Matching powers in a factorization for a sextic potential on the line

(a) A particle on the line has H = −d²/dx² + V with V = 4x⁶ + 8|x|⁵ + 10x⁴ + 6|x|³ − 15x²/4 − 15|x|/4 (ħ²/2m = 1). E₀ is its lowest energy. Choose the factorization so as to cancel as much of V as possible. Does it give E₀ exactly?
(b) A particle on the line has H = −d²/dx² + V with V = 4x⁶ + 8|x|⁵ + 10x⁴ + 6|x|³ − 31x²/4 − 31|x|/4 (ħ²/2m = 1). E₀ is its lowest energy among odd states. The rest is as in (a).

Bounds are rounded outwards (lower ones down, upper ones up). Gaps and percentages come from the rounded numbers as printed.

(a) The ground state has no node, so work among even states. By symmetry all formulas are written for x > 0.

For real W(x), integrating ‖ψ′ + Wψ‖² by parts gives H = A†A + U, with A = d/dx + W and U = V + W′ − W² (W(0) = 0 leaves no boundary term). As A†A ≥ 0, E₀ ≥ inf U, and a number lies under U if the difference can be written with no negative term. Take W = ax³ + bx² + kx, and cancel the coefficients in U of
  x⁶: 4 − a² = 0, take a = 2
  x⁵: 8 − 2ab = 8 − 4b = 0, so b = 2
  x⁴: −2ak − b² + 10 = 6 − 4k = 0, so k = 3/2

With W = 2x³ + 2x² + 3x/2,
  W′ = 6x² + 4x + 3/2 and W² = 4x⁶ + 8x⁵ + 10x⁴ + 6x³ + 9x²/4
  U = x/4 + 3/2
  U − 3/2 = x/4 ≥ 0
so E₀ ≥ 3/2 = 1.5, though not with equality, as U isn't constant.

It pays to cancel less. For W = 2x³ + 31x²/16 + 25x/16,
  W′ = 6x² + 31x/8 + 25/16 and W² = 4x⁶ + 31x⁵/4 + 2561x⁴/256 + 775x³/128 + 625x²/256
  U = x⁵/4 − x⁴/256 − 7x³/128 − 49x²/256 + x/8 + 25/16
  U − 25/16 = x⁵/4 − x⁴/256 − 7x³/128 − 49x²/256 + x/8 = x(x − 2/3)²(x²/4 + 253x/768 + 35/128) + 185x²/6912 + x/288 ≥ 0
so E₀ ≥ 25/16 > 1.562.

Upper bound. The mean energy of any trial state is at least E₀. The state ψ = e^(−a²x²/2) has ⟨xⁿ⁺²⟩/⟨xⁿ⟩ = (n + 1)/(2a²) and ⟨x⟩ = 1/(√π·a), and kinetic energy a²/2. So ⟨H⟩ = a²/2 + 15/(2a⁶) + 16/(√π·a⁵) + 15/(2a⁴) + 6/(√π·a³) − 15/(8a²) − 15/(4√π·a), which has a minimum near a = 1.95, and a = 2 gives E₀ ≤ 2 + 15/128 + 1/(2√π) + 15/32 + 3/(4√π) − 15/32 − 15/(8√π) < 1.765.

So 1.562 ≤ E₀ ≤ 1.765, a gap of 6.9% of the zero-point energy (2.94). Numerically (uncertified) E₀ ≈ 1.5786. On the same scale the lower bounds 1.500 and 1.562 miss it by 2.7% and 0.56%, and the upper by 6.3%.

(b) Writing ψ = xf(|x|) makes f a radial function in 3 dimensions, with ∇²f = f″ + 2f′/x and weight x². Below, x stands for |x|.

For real W(x), integrating ‖f′ + Wf‖² by parts gives H = A†A + U, with A = d/dx + W and U = V + div W − W², where div W = W′ + 2W/x (it is enough to treat f that vanish near x = 0). Take W = ax³ + bx² + kx, and cancel the coefficients in U of
  x⁶: 4 − a² = 0, take a = 2
  x⁵: 8 − 2ab = 8 − 4b = 0, so b = 2
  x⁴: −2ak − b² + 10 = 6 − 4k = 0, so k = 3/2

With W = 2x³ + 2x² + 3x/2,
  div W = 10x² + 8x + 9/2 and W² = 4x⁶ + 8x⁵ + 10x⁴ + 6x³ + 9x²/4
  U = x/4 + 9/2
  U − 9/2 = x/4 ≥ 0
so E₀ ≥ 9/2 = 4.5, though not with equality, as U isn't constant.

Upper bound. The state f = e^(−a²x²/2) has ⟨xⁿ⁺²⟩/⟨xⁿ⟩ = (n + 3)/(2a²) and ⟨x⟩ = 2/(√π·a), and kinetic energy 3a²/2. So ⟨H⟩ = 3a²/2 + 105/(2a⁶) + 96/(√π·a⁵) + 75/(2a⁴) + 24/(√π·a³) − 93/(8a²) − 31/(2√π·a), which has a minimum near a = 2.10, and a = 2 gives E₀ ≤ 6 + 105/128 + 3/√π + 75/32 + 3/√π − 93/32 − 31/(4√π) < 5.28.

So 4.50 ≤ E₀ ≤ 5.28, a gap of 8.8% of the height above the bottom of the well (8.83). Numerically (uncertified) E₀ ≈ 4.643. On the same scale the lower bound misses it by 1.6%, and the upper by 7.2%.